O(3) quantum rotors on the plane of coupled ladders

Each site of the infinite plane of coupled ladders (a square lattice whose horizontal bonds are, column by column, rungs and links) has a unit vector n with 3 components, whose squared angular momentum L² has levels l(l + 1). A site has 2 leg bonds, 1 rung bond and 1 link bond.
H = ½ Σ L_i² − 0.2 Σ_leg n_i·n_j − 0.4 Σ_rung n_i·n_j − 0.1 Σ_link n_i·n_j.
Bound the ground-state energy per site, e.

Bounds are rounded outwards (lower ones down, upper ones up). Gaps come from the printed bounds.

Write the coupling as −0.45n·γn, where the matrix γ has 2/9 on leg bonds, 4/9 on rung bonds and 1/9 on link bonds. Then −1 ≤ γ ≤ 1, and dropping L² gives e ≥ −0.45. Next give each bond the share |γ_ij| of its ends' kinetic energy. Its ground state is rotation invariant, and there it is |γ_ij| times the pendulum L² − 0.9 cos θ, with cos θ = n_i·n_j, which is tridiagonal on the zonal harmonics C_l, since cos θ C_l = ((l + 1)C_(l+1) + l C_(l−1))/(2l + 1). Its off-diagonal entries are negative, so putting any positive numbers in place of the C_l bounds it by the least ratio of a row's value to its C_l. Successive ratios C_l/C_(l−1) = 0.144, 0.0645, 1, 1, … give at least −0.1299. The shares add up to ½ per site, so e ≥ −0.065.

Completing a square gives L_i² ≥ div F_i − F_i² for any tangent field F_i. For a matrix B = b(γ), let F_i be the part of (Bn)_i tangent to the sphere, and s = n_i·(Bn)_i. Then L_i² ≥ 2(B_ii − s) + s² − (Bn)_i², and s² − 2s ≥ −1. What is left of H is a quadratic form in unit vectors, which its extreme eigenvalue bounds, so
e ≥ tr b − 1/2 − ½ max(b² + 0.9γ),
with the trace taken per site and the maximum over −1 ≤ γ ≤ 1. Closed walks, with steps u = 2/9, v = 4/9 and w = 1/9, give tr γ² = 2u² + v² + w² = 25/81 and tr γ⁴ = 6u⁴ + 12u²v² + 12u²w² + v⁴ + 4v²w² + w⁴ = 137/729, while tr γ = tr γ³ = 0.
b = 1.139 − 0.395γ has tr b = 1.139 and b² + 0.9γ = 1.297321 + 0.00019γ + 0.156025γ² ≤ 1.4536, so e ≥ −0.088.
b = 1.126 − 0.419γ − 0.094γ² has tr b ≈ 1.09699 and b² + 0.9γ = 1.267876 − 0.043588γ − 0.036127γ² + 0.078772γ³ + 0.008836γ⁴ ≤ 1.2758, so e ≥ −0.041.
b = 1.108 − 0.406γ − 0.093γ² − 0.037γ³ has tr b ≈ 1.07930 and b² + 0.9γ = 1.227664 + 0.000304γ − 0.041252γ² − 0.006476γ³ + 0.038693γ⁴ + 0.006882γ⁵ + 0.001369γ⁶ ≤ 1.2277, so e ≥ −0.035.
The spherical model's b = √(1.191 − 0.9γ) has tr b ≥ 1.0638 by Gauss quadrature, so e ≥ −0.032.

From above, independent rotors with |ψ|² = exp(κ cos θ) have ⟨cos θ⟩ = m(κ) = coth κ − 1/κ and energy ¼κm − 0.45m². No κ that was tried goes below 0. Let h = 0.9γn. The Jastrow state |ψ|² = exp(½β Σ n·h) has, by parts, the energy (¼β − ½)⟨n·h⟩. Take β = 0.94. Given the neighbours, n·h has the mean |h|m(β|h|). As m(x)/x falls, |h| ≤ 0.9, and ⟨h²⟩ ≥ 1/4 by Griffiths' inequality, ⟨n·h⟩ ≥ (5/18)m(0.846) ≥ 0.07483, and e ≤ −0.019. If |ψ|² is the distribution of the directions of correlated Gaussian vectors, the bound is only −0.015.

The table collects the lower bounds, by the degree of b. Gaps to −0.019 are relative to the best trial state's |e|, 0.019.
method | e ≥ | gap | seconds
single bonds | −0.065 | 242% | –
degree 1 | −0.088 | 363% | 0.006
degree 2 | −0.041 | 116% | 0.008
degree 3 | −0.035 | 84% | 0.01
degree 5 | −0.032 | 68% | 0.01
degree 8 | −0.032 | 68% | 0.06
square root | −0.032 | 68% | 0.2
So −0.032 ≤ e ≤ −0.019. Second-order perturbation theory gives −(0.04 + 1/2 × 0.16 + 1/2 × 0.01)/6 ≈ −0.021, which isn't excluded. Spin waves give −0.45 + 0.899 ≈ 0.45, above a trial state.

With N components, the coupling scaled as N(N − 1), and the better lower bound's gap relative to the size of the upper bound:
N | factor | e ≥ (bonds) | e ≥ (square root) | e ≤ | state | gap
2 | 1/3 | −0.0218 | −0.0142 | −0.0066 | Jastrow | 115%
5 | 10/3 | −0.2131 | −0.0876 | −0.0655 | Jastrow | 34%
9 | 12 | −0.762 | −0.284 | −0.234 | Jastrow | 21%
16 | 40 | −2.545 | −0.895 | −0.787 | Gaussian | 14%
32 | 496/3 | −10.423 | −3.577 | −3.357 | Gaussian | 6.6%